12 repelling beads joined by 15 springs

Classical beads a to l move in three dimensions. Each of the springs ab, bc, bl, cd, cl, de, df, ef, eh, fg, hi, hj, ij, il, jk has the energy r²/2, and each of the 66 pairs of beads adds 1/r, r being their distance. Springs can cross. Enclose the lowest energy E₀.

Bounds are rounded outwards (lower ones down, upper ones up), the best c down, and energies in other dimensions up. Gaps come from the printed bounds.

For any w > 0, 1/r ≥ m(w) − wr²/2 with m = (3/2)w^(1/3), and equality at w = 1/r³. Giving each pair a weight w leaves Σ m(w) plus a quadratic form in the positions, with the matrix Ω = L − L(w), where L is the springs' graph Laplacian and L(w) that of the weights. So Ω ⪰ 0 proves E₀ ≥ Σ m(w).

Equal weights. The degrees are 1, 3, 3, 3, 3, 3, 1, 3, 3, 3, 1, 3, and det(λ − L) = λ(λ − 1)(λ − 4)(λ − 5)(λ⁴ − 10λ³ + 32λ² − 35λ + 9)². Its lowest nonzero root, 0.3663, must cover the eigenvalue 12w of L(w), so w = 0.03052 (rounded down) and E₀ ≥ 30.93.

Paths. There are 15, 18, 18, 12, 3 pairs at graph distances D = 1, 2, 3, 4, 5. Try w = c/D³. By Cauchy–Schwarz a pair's r² is at most D times the sum of r² along a shortest path, so it loads each spring there by c/D², shared equally among such paths. The loads, divided by c, are
cd eh il: 1 + 4/4 + (13/2)/9 + 4/16 + 1/25 = 3.0122
bc bl df ef hj ij: 1 + 2/4 + 3/9 + 3/16 + 1/25 = 2.0608
ab fg jk: 1 + 2/4 + 2/9 + 4/16 + 2/25 = 2.0522
cl de hi: 1 + 2/4 + (7/2)/9 + 2/16 = 2.0139
Loads up to 1 keep Ω ⪰ 0, so c ≈ 0.3320. The unrounded c gives m ≈ 1.0386, 0.5193, 0.3462, 0.2597, 0.2077 and E₀ ≥ 34.89. Testing Ω directly allows c = 0.45, for 38.62.

Free weights. E is convex in the Gram matrix of the beads, so its minimum in 11 dimensions is easy to find, and its unrounded distances give the best w, here rounded down.
pairs | D | r | w | m
ab fg jk | 1 | 1.261 | 0.498 | 1.18896
bc bl df ef hj ij | 1 | 1.272 | 0.485 | 1.17852
cd eh il | 1 | 1.585 | 0.251 | 0.94620
cl de hi | 1 | 1.199 | 0.58 | 1.25093
ac al dg eg hk ik | 2 | 2.457 | 0.0674 | 0.61044
bd bi cf ej fh jl | 2 | 2.856 | 0.0429 | 0.52510
ce ci dh dl ei hl | 2 | 2.418 | 0.0707 | 0.62025
ad ai cg ek gh kl | 3 | 4.005 | 0.0155 | 0.37400
be bh cj dj fi fl | 3 | 3.621 | 0.021 | 0.41384
bf bj fj | 3 | 4.128 | 0.0142 | 0.36323
ch di el | 3 | 2.784 | 0.0463 | 0.53862
ae ah ck dk gi gl | 4 | 4.859 | 0.00871 | 0.30862
af aj bg bk fk gj | 4 | 5.258 | 0.00688 | 0.28529
ag ak gk | 5 | 6.311 | 0.00397 | 0.23751
Ω has the diagonal 0.297, 1.362, 1.341, 1.341, 1.341, 1.362, 0.297, 1.341, 1.341, 1.362, 0.297, 1.341, and exact elimination finds only the positive pivots 0.297, 0.514, 1.01, 0.849, 1.18, 0.644, 0.03, 0.106, 1.11, 0.07, 0.001. So E₀ ≥ 39.472. Weights of 14 digits (0.01 s) give 39.488593, and with the best of 150 descents in 3D,
39.488593 ≤ E₀ ≤ 39.488594.

Relative to the upper bound, the gap is 22% with equal weights, 12% with paths, 2.2% with the best c and under 0.0001% with free weights. The relaxed optimum spans 2 dimensions (numerically), with Σx² = 34.3, 34.3 along its principal axes. In a ground state the form ½ Σ Ω_ij x_i·x_j of the 14-digit weights can't exceed their gap, 1×10⁻⁶. Past its lowest 3, the eigenvalues of that Ω exceed 0.19, so the squared distances from a plane sum to at most 2×10⁻⁵. In 1D the best found is 52.286.